Closing an energy window from both sides: 6 electrons in 6 orbitals of the molecule O=C(F)C1=CO1 with its O1–C2 bond stretched to 2.50 Å

The molecule C₃HFO₂ (SMILES O=C(F)C1=CO1, with its heavy atoms numbered from the left), with its O1–C2 bond stretched from 1.18 to 2.50 Å. Bond lengths in Å: C2–F 1.38; C2–C4 1.41; C4–C5 1.30. We keep 6 electrons in 6 localized RHF/6-31G* orbitals, and freeze the other 38. Filled in the mean field: 1 = σ(C2–F), 2 = sp(C2), 3 = π(C2–C4–C5). Empty: 4 = π*(C4–C5), 5 = π*(C2–C4), 6 = σ*(C2–F).

H = Σ h_pq E_pq + ½ Σ (pq|rs)(E_pq E_rs − δ_qr E_ps), where E_pq = a_p†a_q + b_p†b_q, and a and b annihilate up and down electrons. Our bounds are for this finite model, defined by these rounded integrals, with h_pq = h_qp, (pq|rs) = (qp|rs) = (rs|pq) and all others zero. Repulsion integrals under 2 were replaced by their mean field. All energies are in millihartree.
h11 = −3388, h22 = −2482, h33 = −2038, h44 = −1368, h55 = −2287, h66 = −2261, h12 = −128, h16 = −71, h26 = −66, h34 = −234, h35 = −229, h45 = −40
(11|11) = 921, (11|22) = 398, (11|33) = 270, (11|44) = 195, (11|55) = 451, (11|66) = 705, (22|22) = 633, (22|33) = 282, (22|44) = 199, (22|55) = 502, (22|66) = 485, (33|33) = 457, (33|44) = 409, (33|55) = 353, (33|66) = 292, (44|44) = 521, (44|55) = 254, (44|66) = 206, (55|55) = 540, (55|66) = 502, (66|66) = 659
(12|12) = 11, (13|13) = 2, (15|15) = 13, (16|16) = 179, (23|23) = 8, (25|25) = 67, (26|26) = 47, (34|34) = 95, (35|35) = 68, (36|36) = 4, (45|45) = 13, (56|56) = 32
(11|12) = 14, (11|16) = −144, (11|26) = 61, (11|34) = 43, (11|35) = 68, (11|45) = −2, (22|12) = 11, (22|16) = 86, (22|26) = −13, (22|34) = 49, (22|35) = 89, (22|45) = −6, (33|12) = −4, (33|16) = 32, (33|26) = −14, (33|34) = 50, (33|35) = −59, (33|45) = −34, (44|12) = −4, (44|16) = 15, (44|26) = −11, (44|34) = −61, (44|35) = −70, (44|45) = −6, (55|12) = 12, (55|16) = 71, (55|26) = 5, (55|34) = 65, (55|35) = 73, (55|45) = −14, (66|12) = 14, (66|16) = −20, (66|26) = 32, (66|34) = 50, (66|35) = 83, (66|45) = −5
(12|16) = 15, (12|26) = 19, (12|35) = 5, (13|15) = 4, (13|25) = 4, (13|36) = 3, (13|56) = 7, (15|23) = 4, (15|25) = 13, (15|36) = 6, (15|56) = 16, (16|26) = −8, (16|34) = 9, (16|35) = 21, (16|45) = −4, (23|25) = 22, (23|56) = 6, (25|36) = 5, (25|56) = 20, (26|34) = −5, (26|35) = 5, (34|35) = −6, (34|45) = −28, (35|45) = 16, (36|56) = 11

We want a narrow window on the energy E of the lowest singlet. Is the lower bound or the trial state more at fault? The variational 2-RDM (two-electron reduced density matrix) lower bound, or bootstrap, is a semidefinite program. Its unknowns are the one- and two-body moments (expectation values), and it minimizes ⟨H⟩ under conditions that the true state meets. The moments that it finds, the minimizer, need not be those of any state. They can be taken real, and averaged over spin rotations and the changes of orbitals' signs that leave H unchanged. We start with the sum rules ⟨N⟩ = 6, ⟨E_pq N⟩ = 6⟨E_pq⟩ and ⟨S²⟩ = 0, and with ⟨O†O⟩ ≥ 0 for every O that removes two electrons (the P condition), adds two (Q) or moves one (G). At each step we try further conditions, going on to larger ones, up to a limit, if none gains much. We shortlist them by their results, and from that list keep the cheapest that gains at least two thirds as much as the best. We then try some larger trial states, and take the smallest that would gain more than that condition did. As if full CI were out of reach, we allow at most 148 coefficients.

For orbital 1, say, α1 = a1†a1, β1 = b1†b1, α1′ = 1 − α1, n1 = E11, m1 = 2 − n1, and z1 projects on zero occupation. A configuration lists the number of electrons in each orbital. The upper bound comes from a cheap configuration-interaction (CI) trial state, here CI in the configurations 222000, 022002, 220200, 202020 and 220020, at −10081.710. Its main configurations, with their weights rounded down, are 222000 96.9%, 220200 1.2%, 202020 0.86%, 022002 0.54%, 220020 0.35%. We start from the minimizer's likeliest configuration, and add others, now and later, in order of their gains in perturbation theory. Numbers are computed in floating point unless they are called proved. Proved bounds are rounded outwards. Unproved energies and gains can be off by 1 in their last digit, as we round them so that they add up. Working uses the printed numbers, an expectation value given without working uses the unrounded moments, and a 0 may be a small number rounded.

Step 1. P, Q and G give −10093.440, which leaves a gap of 11.730. We show a few of the moments, rounded, in units of 10⁻⁴. We mostly pick ones that differ a lot from the trial state's, or that a test below depends on.
moment | meaning | trial state | minimizer
m2m3 | holes in sp(C2) times holes in π(C2–C4–C5) | 0 | 419
m2n4 | holes in sp(C2) times electrons in π*(C4–C5) | 0 | 397
m3n4 | holes in π(C2–C4–C5) times electrons in π*(C4–C5) | 504 | 841
m3n5 | holes in π(C2–C4–C5) times electrons in π*(C2–C4) | 143 | 557
n4n5 | electrons in π*(C4–C5) times electrons in π*(C2–C4) | 0 | 404
E61² | a pair from σ(C2–F) to σ*(C2–F) | −1455 | −1678
E62² | a pair from sp(C2) to σ*(C2–F) | 0 | −797
Against the trial state, the minimizer changes the terms of H that move no electrons by +20.44. Among the others, it saves most on moving a pair from σ(C2–F) to σ*(C2–F) (−4.01), then a pair from sp(C2) to σ*(C2–F) (−3.74), then a pair from π(C2–C4–C5) to π*(C4–C5) (−3.58).
With K = n4 + n5 + n6 electrons excited, ⟨K(K − 1)⟩/⟨K⟩ would be 1 for double excitations alone. It is 1.00 in the trial state and 2.36 in the minimizer, whose excitations come in larger bunches.

Erdahl's T1 condition is ⟨O†O + OO†⟩ ≥ 0 for any sum O of products of three annihilators. The three-body terms cancel. T2 is like T1, but for products of a creator followed by two annihilators. The negative eigenvalues of the whole T1 matrix, over spin orbitals, add up to −2155 in those units, with most weight on products of the orbitals 235 (8%), 345 (6%), 146 (6%) and 136 (5%). Those of T2 add up to −10141, led by 3†24 (3%), 5†34 (3%), 3†25 (3%) and 4†25 (3%).

To find the numbered tests, we scan thousands of simple inequalities at the minimizer, and pick a few that it breaks, favouring short ones with a large estimated gain.

(1) X = α4 + α5 − α3′ takes integer values, so X(X − 1) ≥ 0.
⟨½X(X − 1)⟩ = ⟨α3′ − α3′α4 − α3′α5 + α4α5⟩ = 252 − 219 − 140 + 99 = −8, which is impossible. The trial state gives 0.

(2) This tests the amplitude for moving a pair from sp(C2) to π*(C2–C4) with the T1 operators u = a3a4b4, v = a3a5b5 and w = a2b2a3, writing (u,v) for ⟨u†v + vu†⟩.
(u,u) = ⟨α3α4β4 + α3′α4′β4′⟩ = ⟨α3′ − α3′α4 − α3′β4 + α4β4⟩ = 252 − 219 − 202 + 184 = 15
(v,v) = ⟨α3α5β5 + α3′α5′β5′⟩ = ⟨α3′ − α3′α5 − α3′β5 + α5β5⟩ = 252 − 140 − 138 + 208 = 182
(w,w) = ⟨α2β2α3 + α2′β2′α3′⟩ = ⟨1 − α2′ − β2′ − α3′ + α2′β2′ + α2′α3′ + β2′α3′⟩ = 10000 − 204 − 204 − 252 + 166 + 108 + 101 = 9715
(u,v) = ⟨a5†b5†b4a4⟩ = 88
(u,w) = ⟨a4†b4†b2a2⟩ = 124
(v,w) = ⟨a5†b5†b2a2⟩ = −1154
For O = 11u − 9v − w, (O,O) = 121(15) + 81(182) + 9715 − 198(88) − 22(124) + 18(−1154) = −14652, which is impossible. The trial state gives 1514.

T2′ extends T2 by letting each of its two squares add its own single annihilators, on any of the same orbitals, to O. Three sets in braces give the orbitals for each of O's three factors. Doublet or quartet limits O to that spin. We can ask that a few orbitals have a positive reduced density matrix, with only the electron numbers and spins that the other orbitals can complete. Its higher moments are new unknowns, shared with any other condition on those orbitals.
A condition's cost is its number of Lagrange multipliers: one for an equation or inequality, and r(r + 1)/2 for each spin block with r rows, which makes 2034 for P, Q and G. Its least eigenvalue is that of its matrix at the current minimizer, in the moments' units, with a row for each distinct product of operators. Its gain is the rise in the bound when we add it and solve again. A density matrix has a row for each allowed state. Higher moments are chosen to make the least eigenvalue as large as possible, even where kept conditions share them.
To search for good orbitals for a type of condition, we estimate the gains of many choices, solve with up to three of the most promising, and list the best. Other candidates may just take the orbitals of a numbered test. In all we solve with 13 conditions, and list 8.
condition | cost | least eigenvalue | gain
(2) with any coefficients | 6 | −74 | 1.009
(1) for every choice of orbitals | 20 | – | 0.051
T1 on {3}{2,4,5}{2,4,5} | 51 | −77 | 1.135
density matrix of {3,4,5} | 105 | −6.9 | 3.082
T2′ on {3,4}†{3}{4,5} | 115 | −30 | 0.428
quartet T1 | 210 | −25 | 0.560
T1 on {3,5}{2,3,4}{2,4,5,6} | 480 | −89 | 3.283
doublet T1 on {3,5}{3,4,5}{1,2,4,5,6} | 528 | −68 | 3.338
We keep the density matrix of {3,4,5}, and the gap falls to 8.648.

We can also lower the upper bound. The trial state has 5 coefficients, one for each spin-adapted configuration, and we try some with more.
trial state | coefficients | fall in energy
the same CI with 202002, 121011, 221100, 112002, 202110, 020202, 200220 and 002022 added | 14 | 3.834
CI with no singly occupied orbital (DOCI) | 20 | 1.984
CI with at most two singly occupied orbitals | 110 | 3.992
CISDT (up to three electrons moved from 222000) | 120 | 4.158
We move to the same CI with 202002, 121011, 221100, 112002, 202110, 020202, 200220 and 002022 added, at −10085.544, and the gap falls to 4.814.

Step 2.
moment | meaning | trial state | minimizer
m1m2 | holes in σ(C2–F) times holes in sp(C2) | 5 | 247
m1n6 | holes in σ(C2–F) times electrons in σ*(C2–F) | 237 | 319
m2n6 | holes in sp(C2) times electrons in σ*(C2–F) | 45 | 270
n4n6 | electrons in π*(C4–C5) times electrons in σ*(C2–F) | 3 | 300
E61² | a pair from σ(C2–F) to σ*(C2–F) | −1501 | −1671
⟨K(K − 1)⟩/⟨K⟩ is 2.11, against 1.01 in the trial state.

The negative eigenvalues of T1 add up to −1798, led by 256 (11%), 236 (11%), 134 (9%) and 145 (8%). Those of T2 add up to −7545, led by 4†36 (5%), 6†45 (4%), 4†26 (3%) and 2†15 (3%).

(3) This tests the amplitude for moving a pair from sp(C2) to π*(C2–C4) with the T1 operators u = a2b2a6, v = a1b1a6 and w = a5b5a6.
(u,u) = ⟨α2β2α6 + α2′β2′α6′⟩ = ⟨α6 + α2′β2′ − α2′α6 − β2′α6⟩ = 88 + 142 − 67 − 68 = 95
(v,v) = ⟨α1β1α6 + α1′β1′α6′⟩ = ⟨α6 + α1′β1′ − α1′α6 − β1′α6⟩ = 88 + 71 − 81 − 78 = 0
(w,w) = ⟨α5β5α6 + α5′β5′α6′⟩ = ⟨1 − α5 − β5 − α6 + α5β5 + α5α6 + β5α6⟩ = 10000 − 169 − 169 − 88 + 160 + 41 + 41 = 9816
(u,v) = ⟨a2†b2†b1a1⟩ = 34
(u,w) = ⟨a5†b5†b2a2⟩ = −1062
(v,w) = ⟨a5†b5†b1a1⟩ = −23
For O = 9u − 7v + w, (O,O) = 81(95) + 49(0) + 9816 − 126(34) + 18(−1062) − 14(−23) = −5567, which is impossible. The trial state gives 2630. Mixing in 5567/8197 ≈ 68% of the trial state would repair it, so alone it can close at most that much of the gap.

(4) This tests the amplitude for moving a pair from sp(C2) to π*(C2–C4) with the T2 operators u = b1†a2a5, v = b2†a1a5 and w = b5†a1a2.
(u,u) = ⟨β1′α2α5 + β1α2′α5′⟩ = ⟨α2′ − β1′α2′ + β1′α5 − α2′α5⟩ = 143 − 63 + 40 − 130 = −10, which is already impossible
(v,v) = ⟨α1β2′α5 + α1′β2α5′⟩ = ⟨α1′ − α1′β2′ − α1′α5 + β2′α5⟩ = 82 − 63 − 41 + 129 = 107
(w,w) = ⟨α1α2β5′ + α1′α2′β5⟩ = ⟨1 − α1′ − α2′ − β5 + α1′α2′ + α1′β5 + α2′β5⟩ = 10000 − 82 − 143 − 169 + 61 + 40 + 129 = 9836
(u,v) = ⟨−a2†b2†b1a1⟩ = −34
(u,w) = ⟨a5†b5†b1a1⟩ = −23
(v,w) = ⟨−a5†b5†b2a2⟩ = 1062
For O = 10u + 10v − w, (O,O) = 100(−10) + 100(107) + 9836 + 200(−34) − 20(−23) − 20(1062) = −8044, which is impossible. The trial state gives 2579.

Braces limit O to some orbitals.
We solve with 13 conditions, and list 8.
condition | cost | least eigenvalue | gain
(3) alone | 1 | – | 0.468
quartet T1 | 210 | −34 | 0.739
T1 on {1,2,5,6} | 220 | −50 | 1.465
T2 on {1,2,5}†{1,2}{2,5} | 276 | −45 | 0.677
doublet T1 on {1,2,5}{1,5,6}{1,2,3,5} | 496 | −56 | 1.779
doublet T1 on {3,5}{3,4,5}{1,2,4,5,6} | 528 | −39 | 0.810
quartet T2 on {1,2,5,6}†{1,2,6}{2,3,5,6} | 666 | −52 | 2.282
T2′ on {1,2,5}†{1,2}{2,5,6} | 981 | −46 | 0.832
The last addition has raised the gain of quartet T1 from 0.560 to 0.739. We keep doublet T1 on {1,2,5}{1,5,6}{1,2,3,5}, and the gap falls to 3.035.

trial state | coefficients | fall in energy
the same CI with 122001 and 121101 added | 17 | 0.351
the same CI with 122001, 121101, 220110 and 211011 added | 20 | 0.578
the same CI with 122001, 121101, 220110, 211011, 201210, 020022, 211101 and 201120 added | 25 | 0.880
CISD (up to two electrons moved from 222000) | 55 | 0.074
The condition gained more, so the trial state stays.

Step 3.
moment | meaning | trial state | minimizer
z2 | sp(C2) empty | 113 | 134
m1m3 | holes in σ(C2–F) times holes in π(C2–C4–C5) | 7 | 151
m2n5 | holes in sp(C2) times electrons in π*(C2–C4) | 407 | 509
m3n6 | holes in π(C2–C4–C5) times electrons in σ*(C2–F) | 7 | 185
E61² | a pair from σ(C2–F) to σ*(C2–F) | −1501 | −1568
Against the trial state, the minimizer changes the terms of H that move no electrons by +6.52. Among the others, it saves most on moving a pair from σ(C2–F) to σ*(C2–F) (−1.21), then an electron from π*(C4–C5) to π*(C2–C4) (−1.09), then two electrons from σ(C2–F) and π(C2–C4–C5) to π*(C2–C4) and σ*(C2–F) (−0.93).
⟨K(K − 1)⟩/⟨K⟩ is 1.58, against 1.01 in the trial state.

The negative eigenvalues of T1 add up to −568, led by 245 (7%), 145 (6%), 345 (6%) and 126 (6%). Those of T2 add up to −2858, led by 5†36 (3%), 3†14 (3%), 4†36 (3%) and 3†25 (3%).

(5) This tests the amplitude for moving a pair from π(C2–C4–C5) to π*(C2–C4) with the T1 operators u = a2a5b5, v = a2a6b6 and w = a2a3b3.
(u,u) = ⟨α2α5β5 + α2′α5′β5′⟩ = ⟨α2′ − α2′α5 − α2′β5 + α5β5⟩ = 143 − 127 − 127 + 151 = 40
(v,v) = ⟨α2α6β6 + α2′α6′β6′⟩ = ⟨α2′ − α2′α6 − α2′β6 + α6β6⟩ = 143 − 24 − 24 + 77 = 172
(w,w) = ⟨α2α3β3 + α2′α3′β3′⟩ = ⟨1 − α2′ − α3′ − β3′ + α2′α3′ + α2′β3′ + α3′β3′⟩ = 10000 − 143 − 218 − 218 + 19 + 20 + 202 = 9662
(u,v) = ⟨a6†b6†b5a5⟩ = 43
(u,w) = ⟨a5†b5†b3a3⟩ = −609
(v,w) = ⟨a6†b6†b3a3⟩ = −38
For O = 17u − 4v + w, (O,O) = 289(40) + 16(172) + 9662 − 136(43) + 34(−609) − 8(−38) = −2276, which is impossible. The trial state gives 1565. So alone it can close at most 2276/3841 ≈ 59% of the gap.

(6) This tests the amplitude for moving a pair from sp(C2) to σ*(C2–F) with the T2 operators u = b2†a1a6, v = b2†a2a6 and w = b6†a1a2.
(u,u) = ⟨α1β2′α6 + α1′β2α6′⟩ = ⟨α1′ − α1′β2′ − α1′α6 + β2′α6⟩ = 71 − 14 − 71 + 24 = 10
(v,v) = ⟨α2β2′α6 + α2′β2α6′⟩ = ⟨α2′ − α2′β2′ − α2′α6 + β2′α6⟩ = 143 − 134 − 24 + 24 = 9
(w,w) = ⟨α1α2β6′ + α1′α2′β6⟩ = ⟨1 − α1′ − α2′ − β6 + α1′α2′ + α1′β6 + α2′β6⟩ = 10000 − 71 − 143 − 84 + 11 + 67 + 24 = 9804
(u,v) = ⟨−a2†a1 + a2†a1β2′ + a2†a1α6⟩ = −19 + 0 + 12 = −7
(u,w) = ⟨−a6†b6†b2a2⟩ = 346
(v,w) = ⟨a6†b6†b2a1⟩ = 118
For O = 20u + 15v − w, (O,O) = 400(10) + 225(9) + 9804 + 600(−7) − 40(346) − 30(118) = −5751, which is impossible. The trial state gives 716.

We solve with 13 conditions, and list 9.
condition | cost | least eigenvalue | gain
(5) alone | 1 | – | 0.066
(5) with any coefficients | 6 | −8.4 | 0.068
density matrix of {1,2,6} | 105 | −0.81 | 0.409
T2 on {2,6}†{1,2}{2,6} | 126 | −11 | 0.254
quartet T1 | 210 | −11 | 0.112
T2′ on {2,6}†{1,6}{2,6} | 231 | −11 | 0.254
density matrices of {1,2,4}, {1,2,5} and {1,2,6} | 315 | −0.84 | 0.494
quartet T2 on {1,2,5,6}†{1,2,6}{2,3,5,6} | 666 | −14 | 0.714
T1 on {1,3,5}{1,4,5}{2,3,4,6} | 1217 | −18 | 0.332
We keep the density matrices of {1,2,4}, {1,2,5} and {1,2,6}, and the gap falls to 2.541.

trial state | coefficients | fall in energy
the same CI with 122001, 121101, 220110 and 211011 added | 20 | 0.578
CI with a fixed number of electrons in each group of orbitals (2 in {1,6}, 2 in {2,5}, 2 in {3,4}) | 37 | −5.830
CISD (up to two electrons moved from 222000) | 55 | 0.074
multireference CISD (up to two electrons moved from 222000 or 220200) | 85 | 0.730
We move to the same CI with 122001, 121101, 220110 and 211011 added, at −10086.122, and the gap falls to 1.963.

Step 4. The unit is now 10⁻⁵.
moment | meaning | trial state | minimizer
z1 | σ(C2–F) empty | 582 | 625
m3n6 | holes in π(C2–C4–C5) times electrons in σ*(C2–F) | 93 | 2102
n4n6 | electrons in π*(C4–C5) times electrons in σ*(C2–F) | 45 | 1796
E52² | a pair from sp(C2) to π*(C2–C4) | −19803 | −20969
E31E65 | electrons from σ(C2–F) to π(C2–C4–C5) and from π*(C2–C4) to σ*(C2–F) | −413 | −805
⟨K(K − 1)⟩/⟨K⟩ is 1.59, against 1.00 in the trial state.

The negative eigenvalues of T1 add up to −4709, led by 336 (10%), 345 (9%), 144 (8%) and 126 (8%). Those of T2 add up to −25005, led by 4†36 (7%), 3†14 (7%), 2†34 (3%) and 4†34 (3%).

(7) This tests the amplitude for moving two electrons from σ(C2–F) and π*(C2–C4) to π(C2–C4–C5) and σ*(C2–F) with the T2 operators u = b1†a1a6, v = b2†a1a6 and w = b3†a1a5.
(u,u) = ⟨α1β1′α6 + α1′β1α6′⟩ = ⟨α1′ − α1′β1′ − α1′α6 + β1′α6⟩ = 689 − 625 − 684 + 643 = 23
(v,v) = ⟨α1β2′α6 + α1′β2α6′⟩ = ⟨α1′ − α1′β2′ − α1′α6 + β2′α6⟩ = 689 − 83 − 684 + 190 = 112
(w,w) = ⟨α1β3′α5 + α1′β3α5′⟩ = ⟨α1′ − α1′β3′ − α1′α5 + β3′α5⟩ = 689 − 439 − 81 + 477 = 646
(u,v) = ⟨b2†b1α1′ − b2†b1α6⟩ = 96 − 134 = −38
(u,w) = ⟨−a6†b3†b1a5⟩ = 149
(v,w) = ⟨−a6†b3†b2a5⟩ = 61
For O = 5u + 2v − w, (O,O) = 25(23) + 4(112) + 646 + 20(−38) − 10(149) − 4(61) = −825, which is impossible. The trial state gives 405.

We solve with 13 conditions, and list 7.
condition | cost | least eigenvalue | gain
(7) with any coefficients | 6 | −29 | 0.078
T2 on {1,2,3}†{1}{5,6} | 99 | −29 | 0.078
quartet T1 | 210 | −62 | 0.067
T2′ on {3,4,6}†{3,4}{3,4,6} | 510 | −383 | 0.047
doublet T1 on {1,2,3}{2,5,6}{3,5,6} | 528 | −66 | 0.140
quartet T2 on {1,2,5,6}†{1,2,6}{2,3,5,6} | 666 | −81 | 0.365
T1 on {3,4,5}{2,3,4,6}{1,2,3,4,6} | 1675 | −280 | 0.491
We keep quartet T2 on {1,2,5,6}†{1,2,6}{2,3,5,6}, and the gap falls to 1.598.

trial state | coefficients | fall in energy
the same CI with 201210, 020022, 211101 and 201120 added | 25 | 0.302
the same CI with 201210, 020022, 211101, 201120, 021102, 120201, 022020 and 200202 added | 29 | 0.474
multireference CISD (up to two electrons moved from 222000 or 220200) | 85 | 0.152
multireference CISD (up to two electrons moved from 222000, 220200 or 202020) | 112 | 0.446
We move to the same CI with 201210, 020022, 211101, 201120, 021102, 120201, 022020 and 200202 added, at −10086.596, and the gap falls to 1.124.

Step 5. The unit is now 10⁻⁴.
moment | meaning | trial state | minimizer
z3 | π(C2–C4–C5) empty | 197 | 203
m3n6 | holes in π(C2–C4–C5) times electrons in σ*(C2–F) | 13 | 227
n4n6 | electrons in π*(C4–C5) times electrons in σ*(C2–F) | 7 | 211
E54 | an electron from π*(C4–C5) to π*(C2–C4) | 67 | 84
E61E53 | electrons from σ(C2–F) to σ*(C2–F) and from π(C2–C4–C5) to π*(C2–C4) | −355 | −471
Against the trial state, the minimizer changes the terms of H that move no electrons by +2.29. Among the others, it saves most on moving two electrons from σ(C2–F) and π(C2–C4–C5) to π*(C2–C4) and σ*(C2–F) (−0.49), then an electron from π*(C4–C5) to π*(C2–C4) (−0.37), then a pair from sp(C2) to π*(C2–C4) (−0.36).
⟨K(K − 1)⟩/⟨K⟩ is 1.62, against 1.01 in the trial state.

The negative eigenvalues of T1 add up to −404, led by 144 (15%), 336 (15%), 345 (9%) and 126 (8%). Those of T2 add up to −2272, led by 4†36 (11%), 3†14 (11%), 4†34 (4%) and 2†34 (3%).

(8) This tests the amplitude for moving an electron from π(C2–C4–C5) to π*(C4–C5) with the T2 operators u = b3†a3a6, v = b3†a1a5 and w = b4†a3a6.
(u,u) = ⟨α3β3′α6 + α3′β3α6′⟩ = ⟨α3′ − α3′β3′ − α3′α6 + β3′α6⟩ = 218 − 203 − 56 + 58 = 17
(v,v) = ⟨α1β3′α5 + α1′β3α5′⟩ = ⟨α1′ − α1′β3′ − α1′α5 + β3′α5⟩ = 68 − 50 − 6 + 47 = 59
(w,w) = ⟨α3β4′α6 + α3′β4α6′⟩ = ⟨α6 + α3′β4 − α3′α6 − β4α6⟩ = 81 + 165 − 56 − 54 = 136
(u,v) = ⟨a3†a6†a5a1⟩ = −21
(u,w) = ⟨b4†b3α3′ − b4†b3α6⟩ = 44 − (−2) = 46
(v,w) = 0
For O = 7u + 2v − 2w, (O,O) = 49(17) + 4(59) + 4(136) + 28(−21) − 28(46) − 8(0) = −263, which is impossible. The trial state gives 386. So alone it can close at most 263/649 ≈ 41% of the gap.

We solve with 13 conditions, and list 9.
condition | cost | least eigenvalue | gain
(8) alone | 1 | – | 0.021
quartet T1 | 210 | −4.7 | 0.020
doublet T1 on {1,2,6}{3,4,5}{3,4,5} | 378 | −37 | 0.066
quartet T2 on {3,5}†{1,3,4,5,6}{2,3,4,5,6} | 465 | −11 | 0.089
quartet T2 on {1,3,5}†{1,2,6}{2,3,4,5,6} | 666 | −11 | 0.096
T1 on {2,3,4}{2,3,4}{1,2,4,5,6} | 685 | −29 | 0.051
T1 on {3,4,5}{2,3,4,6}{1,2,3,4,6} | 1675 | −37 | 0.237
density matrices of {2,3,4,5} and {3,4,5,6} | 1720 | −2.1 | 0.320
all of T1 | 2695 | −38 | 0.377
We keep the density matrices of {2,3,4,5} and {3,4,5,6}, and the gap falls to 0.804.

trial state | coefficients | fall in energy
the same CI with 102021 and 120021 added | 31 | 0.052
the same CI with 102021, 120021, 212001 and 021012 added | 33 | 0.084
the same CI with 102021, 120021, 212001, 021012, 200022, 110202, 002112 and 112110 added | 38 | 0.123
The condition gained more, so the trial state stays.

We stop here, at our limit of five steps.

These five additions cost 3302. Leaving out each addition in turn would lose 0.000, 0.032, 0.182, 0.123 and 0.320. So the density matrix of {3,4,5} could now be dropped. For comparison, with the last trial state, P, Q and G would leave 0.903 with all of T1 at a cost of 2695, or 0.205 with all of T2′ at a cost of 30201.

For the conditions that we kept, the Lagrange multipliers write H as a constant plus terms with nonnegative expectation values (a sum-of-squares certificate, too long to print). Rounding them and the trial state, checking in exact arithmetic and rounding the result outwards proves −10087.401 ≤ E ≤ −10086.595.
Evaluating the certificate in the trial state shows where the remaining gap is, rounded so as to add up: 0.028 in P, 0.033 in Q, 0.270 in G, 0.064 in doublet T1 on {1,2,5}{1,5,6}{1,2,3,5}, 0.099 in the density matrices of {1,2,4}, {1,2,5} and {1,2,6}, 0.144 in quartet T2 on {1,2,5,6}†{1,2,6}{2,3,5,6} and 0.166 in the density matrices of {2,3,4,5} and {3,4,5,6}. The other condition has under 0.001. Full CI, which is affordable here, gives −10086.767, so 0.171 of the gap is the trial state's own error.